Ising model on the three-layer fcc(111) film, with J₁, J₁′, J₁″ and J₂

The infinite three-layer fcc(111) film consists of the integer points (x, y, z) with x − y ≡ z mod 3 and z = 0, 2 (type A) or 1 (type B), with metric R² = x² + xy + y² + 2z². Each site has a spin σ = ±1, and H = Σ J σᵢσⱼ, counting each pair once, with couplings labelled by symmetry class.

class | R² | example | pairs per site
1 | 3 | (0,0,0) to (1,1,0), A–A | 2
1′ | 3 | (0,0,0) to (1,0,1), A–B | 2
1″ | 3 | (1,0,1) to (0,2,1), B–B | 1
2 | 6 | (0,0,0) to (0,2,1), A–B | 2

Bound the ground-state energy per site, E₀, for (J₁, J₁′, J₁″, J₂) = (3, −3, 2, −1), (4, 4, 4, 1), (2, −1, 1, 1) and (3, 3, 2, −1).

With spatial averages C = ⟨σᵢσⱼ⟩, the energy per site is E = 2J₁C₁ + 2J₁′C₁′ + J₁″C₁″ + 2J₂C₂. An inequality that holds in every state of a small cluster can be averaged over all the cluster's symmetry images. That makes it a linear constraint on these moments in any configuration, periodic or not. Below, a, b, c, … are the values on a cluster's sites, in order, and brackets give the classes of their pairs. Each step adds a constraint that the last optimum violates, and minimizes E again. The steps were picked from a wider search, with the final certificate known.

For (3, −3, 2, −1), E = 6C₁ − 6C₁′ + 2C₁″ − 2C₂. Term by term, E ≥ −16 at the moments (C₁, C₁′, C₁″, C₂) = (−1, 1, −1, 1).
On the equilateral triangle a (0,0,0), b (1,1,0), c (1,0,1) [ab in class 1; ac, bc in 1′], ⟨(a+b−c)²⟩ = 3 + 2C₁ − 4C₁′ ≥ 1, as the sum is odd, so L₁ = 1 + C₁ − 2C₁′ ≥ 0. It was −2 at the last optimum; now linear programming gives E ≥ −10 at (−1, 0, −1, 1).
On the equilateral triangle a (2,−1,0), b (0,0,0), c (1,1,0) [all pairs in class 1], (a+b+c)² ≥ 1 gives L₂ = 1 + 3C₁ ≥ 0. It was −2; now E ≥ −8 at (−1/3, 1/3, −1, 1).
On (0,0,0), (0,−1,1), (1,0,1) [ab, ac in 1′; bc in 1″], (b+c−a)² ≥ 1 gives L₃ = 1 − 2C₁′ + C₁″ ≥ 0. It was −2/3; now E ≥ −20/3 at (−1/3, 1/3, −1/3, 1).
On (0,0,0), (1,1,0), (0,2,1) [ab in 1; bc in 1′; ac in 2], (a+b−c)² ≥ 1 gives L₄ = 1 + C₁ − C₁′ − C₂ ≥ 0. It was −2/3; now E ≥ −16/3 at (−1/3, 1/3, −1/3, 1/3).
On a (0,0,0), b (1,1,0), c (−1,2,0), d (1,0,1), e (0,2,1) [ab, ac, bc in 1; ad, bd, be, ce in 1′; de in 1″; ae, cd in 2], ⟨(a+b+c−d−e)²⟩ = 5 + 6C₁ − 8C₁′ + 2C₁″ − 4C₂ ≥ 1, so L₅ = 2 + 3C₁ − 4C₁′ + C₁″ − 2C₂ ≥ 0. It was −4/3; now E ≥ −4 at (−1/3, 1/3, −1/3, −1/3).
The certificate is E + 4 = L₂ + L₃ + L₅, in which no term is negative. From above, a search of periodic cells suggests σ = −1 only where y ≡ 0, 1 mod 4 (12-site cell). Per cell 16 of 24, 8 of 24, 8 of 12 and 16 of 24 pairs are antiparallel, which matches the optimum, so E₀ = −4.
Relative to the ordering energy (a uniformly random configuration’s energy minus this one’s), 4, the gap went 300%, 150%, 100%, 67%, 33%, 0, and dropping one constraint reopens it to 50% (L₂), 17% (L₃) or 33% (L₅). For general couplings the multipliers are J₂ − J₁′ − J₁″ on L₁, (2J₁ + J₁′ + J₁″ + 2J₂)/3 on L₂, J₁″ + J₂ on L₃ and −J₂ on L₅. Varying J₁′ alone, the proof holds for −6 ≤ J₁′ ≤ −3. Below −6 the structure is beaten by σ = +1 everywhere, with moments (1, 1, 1, 1).

For (4, 4, 4, 1), E = 8C₁ + 8C₁′ + 4C₁″ + 2C₂. With L₁ to L₅, E ≥ −50/3 at (−1/3, −1, −1, −1).
On the sites of L₁, (a+b+c)² ≥ 1 gives L₆ = 1 + C₁ + 2C₁′ ≥ 0. It was −4/3; now E ≥ −34/3 at (−1/3, −1/3, −1, −1).
On (1,0,1), (2,1,1), (0,2,1) [all pairs in class 1″], (a+b+c)² ≥ 1 gives L₇ = 1 + 3C₁″ ≥ 0. It was −2; now E ≥ −26/3 at (−1/3, −1/3, −1/3, −1).
On (0,0,0), (1,0,1), (0,2,1) [ab in 1′; bc in 1″; ac in 2], (a+b+c)² ≥ 1 gives L₈ = 1 + C₁′ + C₁″ + C₂ ≥ 0. It was −2/3; now E ≥ −22/3 at (−1/3, −1/3, −1/3, −1/3).
On the sites of L₅, ⟨(a+b+c+d+e)²⟩ = 5 + 6C₁ + 8C₁′ + 2C₁″ + 4C₂ ≥ 1, so L₉ = 2 + 3C₁ + 4C₁′ + C₁″ + 2C₂ ≥ 0. It was −4/3; now E ≥ −6 at (−1/3, −1/3, −1/3, 1/3).
The certificate is E + 6 = L₂ + 2L₆ + L₇ + L₉. Take σ = −1 only where y + 2z ≡ 0, 1 mod 4 (12-site cell). Per cell 16 of 24, 16 of 24, 8 of 12 and 8 of 24 pairs are antiparallel, which matches the optimum, so E₀ = −6.
Relative to the ordering energy, 6, the gap went 178%, 89%, 44%, 22%, 0, and dropping one constraint reopens it to 11% (L₂), 22% (L₆), 33% (L₇) or 22% (L₉). The simpler choice of σ = −1 only where x + y ≡ 0 mod 2 (6-site cell) has moments (−1/3, −1/3, −1/3, 1), so the certificate's nonzero term is L₉ = 4/3, and it lies 4/3 above the lower bound.

For (2, −1, 1, 1), E = 4C₁ − 2C₁′ + C₁″ + 2C₂. With L₁ to L₉, E ≥ −13/3 at (−1/3, 1/3, −1/3, −1).
The certificate is E + 13/3 = L₁ + L₂ + (1/3)L₇ + 2(1 + C₂). Take σ = −1 only where x + y + z ≡ 0 mod 2 (6-site cell). Per cell 8 of 12, 4 of 12, 4 of 6 and 12 of 12 pairs are antiparallel, which matches the optimum, so E₀ = −13/3.
As C₁′ = 1/3 − (1/2)L₁ + (1/6)L₂, any configuration within ε of E₀ has 1/3 − (1/2)ε ≤ C₁′ ≤ 1/3 + (1/6)ε.

For (3, 3, 2, −1), E = 6C₁ + 6C₁′ + 2C₁″ − 2C₂. With L₁ to L₉, E ≥ −20/3 at (−1/3, −1/3, −1/3, 1).
The certificate is E + 20/3 = L₂ + 3L₆ + (2/3)L₇ + 2(1 − C₂). Take σ = −1 only where x + y ≡ 0 mod 2 (6-site cell). Per cell 8 of 12, 8 of 12, 4 of 6 and 0 of 12 pairs are antiparallel, which matches the optimum, so E₀ = −20/3.
Relative to the ordering energy, 20/3, dropping one constraint reopens the gap to 30% (L₆) or 14% (L₇). Dropping just L₂ costs nothing. For general couplings the multipliers are (2J₁ − J₁′)/3 on L₂, J₁′ on L₆, J₁″/3 on L₇ and −2J₂ on (1 − C₂). Varying J₂ alone, the proof holds for J₂ ≤ 0. Above 0 the structure is beaten by σ = −1 only where y + 2z ≡ 0, 1 mod 4 (12-site cell), with moments (−1/3, −1/3, −1/3, 1/3).

The searches whose results were kept took 0.01 s, with candidate clusters and inequalities already listed.